Band bottom of a body-centred tetragonal array of quantum dots with space group I4₁/amd

A particle in the infinite continuum has H = −∇²/(4π²) + V. The cell is spanned by perpendicular vectors of lengths 1, 1 and 1.25, with the extra translation (1/2, 1/2, 1/2). With centres in fractional coordinates, V = −0.5 in cubes of side 0.36 (parallel to the axes) centred at (0, 1/4, 0.15), (0, 1/4, 0.6), (0, 3/4, 0.4) and (0, 3/4, 0.85); and V = 0 elsewhere. Bound its least energy E₀.

Bounds are rounded outwards (lower ones down, upper ones up), and each term in a sum's upper bound is rounded up. Percentage widths come from the printed numbers.

The cubes fill f = 8×0.36³/1.25 ≈ 0.2985984 of the cell. So ⟨V⟩ ≈ −0.1492992, its variance is σ² ≈ 0.05236, and −0.5 ≤ E₀ ≤ −0.14929. Wave vectors are listed in the reciprocal basis, so exp(2πi G·r) is periodic for integers G = (h, j, l) with h + j + l even, and |G|² = h² + j² + 0.64l². The ground state is periodic, and every wave but the constant has kinetic energy t = |G|² ≥ 1.64. Temple's bound is ⟨V⟩ − σ²/(1.64 − 0.5 − ⟨V⟩) ≥ −0.1900. Capping all those t at 1.64 lowers H to 1.64 + V minus 1.64 times the projector on the constant. So E is a lower bound if 1.64 + V − E is positive, with harmonic mean at least 1.64. At E = −0.18482 that mean is 1/(0.2985984/1.32482 + 0.7014016/1.82482) ≈ 1.640002.

The Fourier coefficients are V(G) = V f F S, where F is the product of sin x/x at x = π × side × each Cartesian component of G, and S is the mean of exp(−2πi G·r) over the centres. Let w sum |V(G)|² over a set of equivalent G, so that by Parseval the w total σ². Among the first shells, it vanishes for (1, 1, 0), (0, 0, 2) and (2, 0, 2). Off the constant, H ≥ t − 0.5, so by the Schur complement any E below 1.14 with Σ w/(t − 0.5 − E) ≤ ⟨V⟩ − E is a lower bound. Try E = −0.16034, with F and w calculated from unrounded values:

G | count | t | F | S | w | w/(t − 0.33966) ≤
(1, 0, 1) | 8 | 1.64 | 0.695 | −0.111 | 0.001055 | 0.000812
(2, 0, 0) | 4 | 4 | 0.341 | 1 | 0.010346 | 0.002827
(1, 1, 2) | 8 | 4.56 | 0.344 | −0.951 | 0.019051 | 0.004515
(2, 1, 1) | 16 | 5.64 | 0.237 | −0.111 | 0.000245 | 0.000047
(1, 0, 3) | 8 | 6.76 | 0.122 | −0.321 | 0.000274 | 0.000043

The remaining 0.02139, or 41% of σ², has t ≥ 8 and adds at most 0.002793. The total, 0.011037, is under ⟨V⟩ − E ≥ 0.011040, so E₀ ≥ −0.16034, which beats −0.18482.

Now keep all waves below t = Λ, and write [g] for a function's matrix in them. Schur's bound subtracts ([V²] − [V]²)/(Λ − 0.5 − E) from [V]. Capping the kinetic energy at Λ replaces [V] by [1/(Λ + V − E)]⁻¹ − Λ + E, since a positive g is at least [1/g]⁻¹. Either way, E is a lower bound if t plus that matrix has no eigenvalue below E.

waves | Λ | Ritz (upper) | Schur | capped | width/(⟨V⟩ − E₀) | time
1 | 1.64 | −0.149 | −0.189 | −0.185 | 421% | 6 ms
15 | 4 | −0.149 | −0.165 | −0.164 | 175% | 8 ms
59 | 8 | −0.1570 | −0.1600 | −0.1599 | 34% | 19 ms
161 | 16 | −0.1573 | −0.1586 | −0.1586 | 15% | 73 ms
395 | 29 | −0.15781 | −0.15820 | −0.15820 | 4.6% | 0.5 s
1001 | 52.8 | −0.15786 | −0.15804 | −0.15804 | 2.1% | 4.4 s

So −0.15804 ≤ E₀ ≤ −0.15786. The table's percentages take ⟨V⟩ − E₀ as 0.0085608. From 161 waves on, the width falls about as Λ^−1.7. The Ritz state has kinetic energy 0.0089, and 33% of its weight in the cubes, which fill 30%.

Second-order perturbation theory has Σw/t ≈ 0.000643 + 0.002587 + 0.004178 + 0.000043 + 0.000041, plus at most 0.002674. Its energy, in [−0.15947, −0.15679], isn't placed on either side of E₀ by these bounds.

At other strengths:

V scaled by | ⟨V⟩ | capped, one wave | E₀ from 395 waves
−1 | 0.14930 | 0.12129 | [0.14105, 0.14143]
0.25 | −0.03732 | −0.03939 | [−0.037866, −0.037842]
1 | −0.14930 | −0.18482 | [−0.15820, −0.15781]
4 | −0.59720 | −1.18589 | [−0.7540, −0.7475]